Is Seidl's plan optimal for three electrons with a softened Coulomb repulsion?

On a continuous line, the unit cells from x = 0 to 8 have constant densities ρ = A 0.8, B 0.3, C 0.2, D 0.2, E 0.3, F 0.8, G 0.3, H 0.1. Pairs at distance d repel with w = 1/√(d² + 25). V is the least mean repulsion of any plan, a joint distribution of the 3 positions with density ρ.

Bounds on V are rounded outwards (lower ones down, upper ones up), and percentages come from the printed numbers. Numbers after “at least” are rounded down, and those after “within” up, as is the constant κ.

With ∫xρ = 10.5 and ∫x²ρ = 53.40, the mean d² of a pair is at most (53.40 − 110.25/3) ≈ 16.7, which would need a fixed centre of mass. As w is falling and convex in d², V ≥ 0.464.

The running totals of ρ are 0.8, 1.1, 1.3, 1.5, 1.8, 2.6, 2.9, 3. Seidl's plan puts particles where they reach t, t + 1 and t + 2, for t uniform in (0, 1), moving linearly through
t | positions | repulsion, at the unrounded positions
0 | 0, 1.67, 5.25 | 0.490
0.1 | 0.13, 2, 5.38 | 0.491
0.3 | 0.38, 3, 5.63 | 0.492
0.5 | 0.63, 4, 5.88 | 0.491
0.6 | 0.75, 4.33, 6 | 0.490
0.8 | 1, 5, 6.67 | 0.478
0.9 | 1.33, 5.13, 7 | 0.479
1 | 1.67, 5.25, 8 | 0.462
Integrating over t gives V ≤ 0.4865587. The plan would be optimal if w were convex in d, but w is concave below d ≈ 3.54. The tangent at d = 6.37 stays under w down to 0, and using it on that stretch makes w convex and gives V ≥ 0.4699453. The two differ because neighbours come within 1.67.

A plan on cell centres becomes a continuous one, with the same distances, when all particles slide together across their cells. This one gives V ≤ 0.4835:
probability | cells | d | repulsion, rounded
0.1 | ACG | 2, 6, 4 | 0.1857 + 0.1280 + 0.1562 = 0.4699
0.1 | ADF | 3, 5, 2 | 0.1715 + 0.1414 + 0.1857 = 0.4986
0.1 | ADG | 3, 6, 3 | 0.1715 + 0.1280 + 0.1715 = 0.4710
0.3 | AEF | 4, 5, 1 | 0.1562 + 0.1414 + 0.1961 = 0.4937
0.2 | AFF | 5, 5, 0 | 0.1414 + 0.1414 + 0.2000 = 0.4828
0.1 | BBG | 0, 5, 5 | 0.2000 + 0.1414 + 0.1414 = 0.4828
0.1 | BCH | 1, 6, 5 | 0.1961 + 0.1280 + 0.1414 = 0.4655

For a lower bound, take any plan and round each coordinate up or down at random, independently and without bias, to a mesh of spacing h. That adds a variance of h²/6 on average, so if w″ ≤ κ the repulsion rises by at most κh²/6 for each pair, or κh²/2 in all. Here w″ peaks at d² = 37.5, and κ = 0.00162 suffices. Whatever the plan, each cell's weight goes equally to its ends, giving node occupations m. So for any potential u on the nodes, the rounded plan costs at least the mesh bound, Σmu + min(repulsion − Σu), minimized over all their configurations. For h = 1, with an optimal u rounded:
x = 0, 1, 2, 3, 4, 5, 6, 7, 8: m = 0.4, 0.55, 0.25, 0.2, 0.25, 0.55, 0.55, 0.2, 0.05; u = 0.0268, 0.0555, 0.0725, 0.0769, 0.0774, 0.0725, 0.0547, 0.0265, 0
Rounded down, Σmu is 0.16936 and the minimum is 0.31096, with particles at 1, 3 and 8.

Finer meshes, with upper bounds from sliding plans across cells of side h (the best of which stands for V in gap/V), give
h | nodes | mesh bound | κh²/2, rounded up | V ≥ | V ≤ | gap/V | time
1 | 9 | 0.4803 | 0.0009 | 0.4794 | 0.4835 | 0.85% | 0.01 s
1/2 | 17 | 0.48125 | 0.00021 | 0.48104 | 0.48208 | 0.22% | 0.01 s
1/4 | 33 | 0.481562 | 0.000051 | 0.481511 | 0.481767 | 0.053% | 0.02 s
1/8 | 65 | 0.481642 | 0.000013 | 0.481629 | 0.481695 | 0.014% | 0.07 s
1/16 | 129 | 0.4816628 | 0.0000032 | 0.4816596 | 0.4816762 | 0.0034% | 0.3 s
1/32 | 257 | 0.4816684 | 0.0000008 | 0.4816676 | 0.4816716 | 0.00083% | 2 s

In the finest mesh plan, particles can coincide, and the centre of mass has variance 0.032, against 0.53 in Seidl's. A particle's mean distance to its nearest neighbour, by its cell, is (uncertified)
cell | A | B | C | D | E | F | G | H
Seidl's plan | 2.92 | 3.12 | 2.25 | 2.25 | 1.70 | 2.48 | 1.70 | 2.31
mesh plan | 3.69 | 0.59 | 1.46 | 2.29 | 1.19 | 0.84 | 4.14 | 4.50

The best of these bounds are 0.4816676 ≤ V ≤ 0.4816716, so Seidl's plan is too high by at least 1.0%. Changing the range in w = 1/√(d² + s), and taking the better of the mesh h = 1/16 and the bounds from Seidl's plan:
s | V ≥ | V ≤ | Seidl's plan | which is
2.25 | 0.85229 | 0.85242 | 0.85242 | within 0.016%, but not proved optimal
9 | 0.65668 | 0.65674 | 0.65997 | too high by at least 0.49%
64 | 0.33705 | 0.33706 | 0.33968 | too high by at least 0.77%
225 | 0.19317 | 0.19318 | 0.19377 | too high by at least 0.30%